The order of the low levels of two electrons on charges 1/2, 1, 1/2 and 1/2 (60° rhombus, R = 3 bohr)

Two electrons move in the continuum around fixed point charges: X(1), X(2), X(3) and X(4) go round a rhombus of side R, whose angle at X(1) is 60°, where R = 3. In atomic units Ĥ = h₁ + h₂ + 1/r₁₂, with h = −∇²/2 − (1/2)/r_X(1) − 1/r_X(2) − (1/2)/r_X(3) − (1/2)/r_X(4). Energies omit the Coulomb energy among the centres, 2·(1/4)/3 + 3·(1/2)/3 + (1/4)/5.196 ≈ 0.715. The point group is C2v, with X(1) at (0, 2.60, −0.30), X(2) at (0, 0, 1.20), X(3) at (0, −2.60, −0.30) and X(4) at (0, 0, −1.80). Levels are numbered 1¹A₁, 2¹A₁, … in each sector. How much of their order can be proved?

Bounds are rounded outwards (lower ones down, upper ones up). Gaps come from the printed numbers.

The states of h below −0.153 are counted by the eigenvalues above 1 of its Birman–Schwinger kernel. Expanding that in 1540 Sturmians, with a bound on the rest, shows that eigenvalue number 30 is at most 0.972, so there are only 29: 12×a₁ + 7×b₂ + 7×b₁ + 3×a₂. Gaussian orbitals |i⟩ approximate those, and 4×a₁ + 2×b₂ + a₂ + 2×b₁ more allow for correlation. Bounds on their residuals prove h ≥ Σ eᵢ|i⟩⟨i| − 0.153(1 − P), where P projects on all 38. These are the main ones used below, with their radius about the centre of charge, their mean inverse distance from each kind of centre (which shows where they sit) and their e:

orbital | √⟨r²⟩ | ⟨1/r_X(1)⟩ | ⟨1/r_X(2)⟩ | ⟨1/r_X(4)⟩ | e
1a₁ | 1.90 | 0.36 | 0.94 | 0.40 | −1.0235
2a₁ | 2.75 | 0.34 | 0.50 | 0.59 | −0.6689
1b₂ | 3.12 | 0.47 | 0.36 | 0.33 | −0.6361
1b₁ | 3.43 | 0.28 | 0.36 | 0.31 | −0.5016
3a₁ | 4.1 | 0.35 | 0.34 | 0.32 | −0.4600

Without repulsion a configuration has its bare energy, the sum of its e. A state with an electron outside P is only known to lie above −1.0235 − 0.153 = −1.1765, a ceiling on every bound from these orbitals. Bazley's projection restores part of the repulsion: by Cauchy–Schwarz, 1/r₁₂ is at least the operator that is (Q r₁₂ Q)⁻¹ on a set Q of configurations and 0 elsewhere, so that replacement lowers every level. Here Q holds all 1444 products, and the true Ĥ in the same space gives upper bounds (33 s). Each gap is relative to the level's distance below the one-electron ion at −1.023.

level | leading configuration (uncertified) | its bare energy | lower | upper | gap
1¹A₁ | (1a₁)² 81% | −1.0235 − 1.0235 = −2.0470 | −1.580 | −1.565 | 2.8%
1³A₁ | 1a₁ 2a₁ 95% | −1.0235 − 0.6689 = −1.6924 | −1.399 | −1.394 | 1.3%
1³B₂ | 1a₁ 1b₂ 94% | −1.0235 − 0.6361 = −1.6596 | −1.377 | −1.370 | 2.0%
1¹B₂ | 1a₁ 1b₂ 84% | −1.0235 − 0.6361 = −1.6596 | −1.327 | −1.315 | 4.1%
2¹A₁ | 1a₁ 2a₁ 62% | −1.0235 − 0.6689 = −1.6924 | −1.300 | −1.284 | 6.1%
1³B₁ | 1a₁ 1b₁ 87% | −1.0235 − 0.5016 = −1.5251 | −1.255 | −1.251 | 1.8%
2³A₁ | 1a₁ 3a₁ 84% | −1.0235 − 0.4600 = −1.4835 | −1.240 | −1.234 | 2.8%
1¹B₁ | 1a₁ 1b₁ 72% | −1.0235 − 0.5016 = −1.5251 | −1.231 | −1.226 | 2.5%
3¹A₁ | 1a₁ 3a₁ 63% | −1.0235 − 0.4600 = −1.4835 | −1.219 | −1.210 | 4.8%

The same calculation puts every other level at −1.188 or above, so exactly 5·1 + 4·3 = 17 states lie lower, counting each level's spin and spatial degeneracy. The proved order is 1¹A₁ < 1³A₁ < 1³B₂ < 1¹B₂ < 2¹A₁ < 1³B₁ < 2³A₁ < 1¹B₁ < 3¹A₁. Repulsion puts 2³A₁ below 1¹B₁, although 1a₁ 3a₁ starts 0.0416 above 1a₁ 1b₁.

Separate Temple–Lehmann bounds with correlated Gaussians narrow 1¹A₁ to [−1.5677653, −1.5677516], 1³A₁ to [−1.3952192, −1.3951635] and 1³B₂ to [−1.3720824, −1.3720622].

Where one configuration makes up at least half of both a triplet and a singlet of the same symmetry, the best of these enclosures test Hund's rule. The means are those of the pure configuration in each spin:

configuration | levels | ⟨r₁₂⟩ | ⟨1/r₁₂⟩ | singlet − triplet | lower level
1a₁ 2a₁ | 1³A₁, 2¹A₁ | 3.58, 2.89 | 0.319, 0.485 | [0.0951635, 0.1112192] | triplet
1a₁ 1b₂ | 1³B₂, 1¹B₂ | 3.71, 3.11 | 0.310, 0.408 | [0.0450622, 0.0570824] | triplet
1a₁ 1b₁ | 1³B₁, 1¹B₁ | 3.81, 3.39 | 0.306, 0.380 | [0.020, 0.029] | triplet
1a₁ 3a₁ | 2³A₁, 3¹A₁ | 4.18, 4.05 | 0.276, 0.335 | [0.015, 0.030] | triplet